Bazley's matrices for the lowest Pᵒ state of two particles of masses 5 and 1 around a charge 2

In the continuum, with a fixed nucleus, in units of 1/2 bohr and 4 hartree,
H = p₁²/10 + p₂²/2 − 1/r₁ − 1/r₂ + 1/(2r₁₂).
Bound E, the bottom of the spectrum with L = 1 and odd parity.

Final and intermediate bounds are rounded outwards (lower ones down, upper ones up), with their coefficients rounded in the safe direction. Gaps come from the printed bounds.

1. No repulsion. The lowest Pᵒ levels Eₖ are −21/8 (1s2p), −23/9 (1s3p), −81/32 (1s4p) and −63/25 (1s5p), with the continuum at −5/2, so E ≥ −2.625. The radial functions, before normalizing, are
1s of particle 1: e^(−5r); 2p of particle 2: r·e^(−r/2); 3p of particle 2: (6r − r²)e^(−r/3); 4p of particle 2: (80r − 20r² + r³)e^(−r/4).

2. The matrix B of r₁₂. With x < y the two radii, r₁₂'s Legendre series contains (x²/(3y) + y)P₀. Call the radial integrals Dₖ. For example, particle 1's 1s cloud, spherically averaged, lies at a mean distance r + 1/(25r) − (1/(25r) + 0.1)e^(−10r) from a point at radius r.
B₁₁ = D₀ ≈ 5.01000
B₁₂ = D₀ ≈ −1.76702
B₂₂ = D₀ ≈ 12.5044
B₁₃ = D₀ ≈ −0.738935
B₂₃ = D₀ ≈ −3.75988
B₃₃ = D₀ ≈ 23.0025

3. Projecting the repulsion. On any span of these states, 1/(2r₁₂) ≥ B⁻¹/2 by Cauchy–Schwarz, while states outside it keep at least the next bare level. With 1s2p alone, B₁₁ ≤ 5.0100 gives E ≥ min(−21/8 + 1/(2·5.0100), −23/9) = −23/9 ≥ −2.55556.
For more states, let M = 2B + diag(1/(Eₖ − e)). By Sylvester's law of inertia, the projected operator has as many levels below e as there are Eₖ < e, less the number of M's negative pivots. Each M below comes from the rounded B, and its pivots have the same signs with the exact B.
With 1s3p added, at e = −2.53192, above two bare levels, M ≈ [−0.72345, −3.53404; −3.53404, −17.3003] has pivots −0.72, −0.037. So E ≥ −2.53192.
With 1s4p added, at e = −2.53192, above two bare levels, M ≈ [−0.72345, −3.53404, −1.477870; −3.53404, −17.3003, −7.51976; −1.477870, −7.51976, 1538.5423] has pivots −0.72, −0.037, 1544. So E ≥ −2.53192.

4. A trial state. Couple the orbitals e^(−20r) (s) and r·e^(−r) (p), which have ⟨p²⟩ = 400 and 1, and ⟨1/r⟩ = 20 and 1/2.
The first has the potential 1/r − (1/r + 20)e^(−40r), which over the second's radial density (4r⁴/3)e^(−2r) gives F⁰ ≈ 1/2 − 0.0000026 − 0.0000049 ≈ 0.499993.
Multiplying the exponents by t gives ⟨H⟩ ≤ 40.5t² − 20.25000t, whose minimum at t ≈ 0.2500 proves E ≤ −2.53125.

Result: −2.53192 ≤ E ≤ −2.53125. Relative to the trial energy's rise above step 1, 0.09375, the gaps are 25.9% (one state), 0.71% (two states) and 0.71% (three states). Removing the outer particle within this sector takes between 0.125 and 0.1277 hartrees.

Second case. With a fixed nucleus, in units of 1/3 bohr and 9 hartree,
H = p₁²/10 + p₂²/2 − 1/r₁ − 1/r₂ + 1/(3r₁₂).

1. No repulsion. As in the last case.

2. The matrix B of r₁₂. As in the last case.

3. Projecting the repulsion. On any span of these states, 1/(3r₁₂) ≥ B⁻¹/3 by Cauchy–Schwarz, while states outside it keep at least the next bare level. With 1s2p alone, B₁₁ ≤ 5.0100 gives E ≥ min(−21/8 + 1/(3·5.0100), −23/9) ≥ −2.55847.
For more states, let M = 3B + diag(1/(Eₖ − e)).
With 1s3p added, at e = −2.55818, above one bare level, M ≈ [0.06442, −5.30106; −5.30106, 418.5462] has pivots 0.064, −17.7. So E ≥ −2.55818.
With 1s4p added, at e = −2.55797, above one bare level, M ≈ [0.11131, −5.30106, −2.216805; −5.30106, 451.6872, −11.27964; −2.216805, −11.27964, 106.4326] has pivots 0.11, 199, −6.25. So E ≥ −2.55797.
Likewise, at e = −2.52572, above three bare levels, M ≈ [4.95748, −5.30106, −2.216805; −5.30106, 3.9961, −11.27964; −2.216805, −11.27964, −111.8243] has pivots 4.96, −1.67, −1.40, so the second Pᵒ level is at least −2.52572.

4. A trial state. Couple the orbitals e^(−15r) (s) and r·e^(−r) (p), which have ⟨p²⟩ = 225 and 1, and ⟨1/r⟩ = 15 and 1/2.
The first has the potential 1/r − (1/r + 15)e^(−30r), which over the second's radial density (4r⁴/3)e^(−2r) gives F⁰ ≈ 1/2 − 0.0000076 − 0.000014 ≈ 0.499978.
Multiplying the exponents by t gives ⟨H⟩ ≤ 23t² − 15.33334t, whose minimum at t ≈ 0.3333 proves E ≤ −2.55555.

Result: −2.55797 ≤ E ≤ −2.55555. Relative to the trial energy's rise above step 1, 0.06945, the gaps are 4.2% (one state), 3.8% (two states) and 3.5% (three states). Removing the outer particle within this sector takes between 0.499 and 0.522 hartrees.

Third case. With a fixed nucleus, in units of 1/4 bohr and 16 hartree,
H = p₁²/10 + p₂²/2 − 1/r₁ − 1/r₂ + 1/(4r₁₂).

1. No repulsion. As in the last case.

2. The matrix B of r₁₂. As in the last case.

3. Projecting the repulsion. On any span of these states, 1/(4r₁₂) ≥ B⁻¹/4 by Cauchy–Schwarz, while states outside it keep at least the next bare level. With 1s2p alone, B₁₁ ≤ 5.0100 gives E ≥ min(−21/8 + 1/(4·5.0100), −23/9) ≥ −2.57510.
For more states, let M = 4B + diag(1/(Eₖ − e)).
With 1s3p added, at e = −2.57389, above one bare level, M ≈ [0.47436, −7.06808; −7.06808, 104.5597] has pivots 0.47, −0.76. So E ≥ −2.57389.
With 1s4p added, at e = −2.57354, above one bare level, M ≈ [0.60743, −7.06808, −2.955740; −7.06808, 105.6212, −15.03952; −2.955740, −15.03952, 115.6563] has pivots 0.61, 23.4, −3.26. So E ≥ −2.57354.
Likewise, at e = −2.53291, above two bare levels, M ≈ [9.18106, −7.06808, −2.955740; −7.06808, 5.8588, −15.03952; −2.955740, −15.03952, 694.4196] has pivots 9.18, 0.42, −24.8, so the second Pᵒ level is at least −2.53291.

4. A trial state. Couple the orbitals e^(−13r) (s) and r·e^(−r) (p), which have ⟨p²⟩ = 169 and 1, and ⟨1/r⟩ = 13 and 1/2.
The first has the potential 1/r − (1/r + 13)e^(−26r), which over the second's radial density (4r⁴/3)e^(−2r) gives F⁰ ≈ 1/2 − 0.000013 − 0.000024 = 0.499963.
Multiplying the exponents by t gives ⟨H⟩ ≤ 17.4t² − 13.37500t, whose minimum at t ≈ 0.3843 proves E ≤ −2.57026.

Result: −2.57354 ≤ E ≤ −2.57026. Relative to the trial energy's rise above step 1, 0.05474, the gaps are 8.8% (one state), 6.6% (two states) and 6.0% (three states). Removing the outer particle within this sector takes between 1.124 and 1.177 hartrees.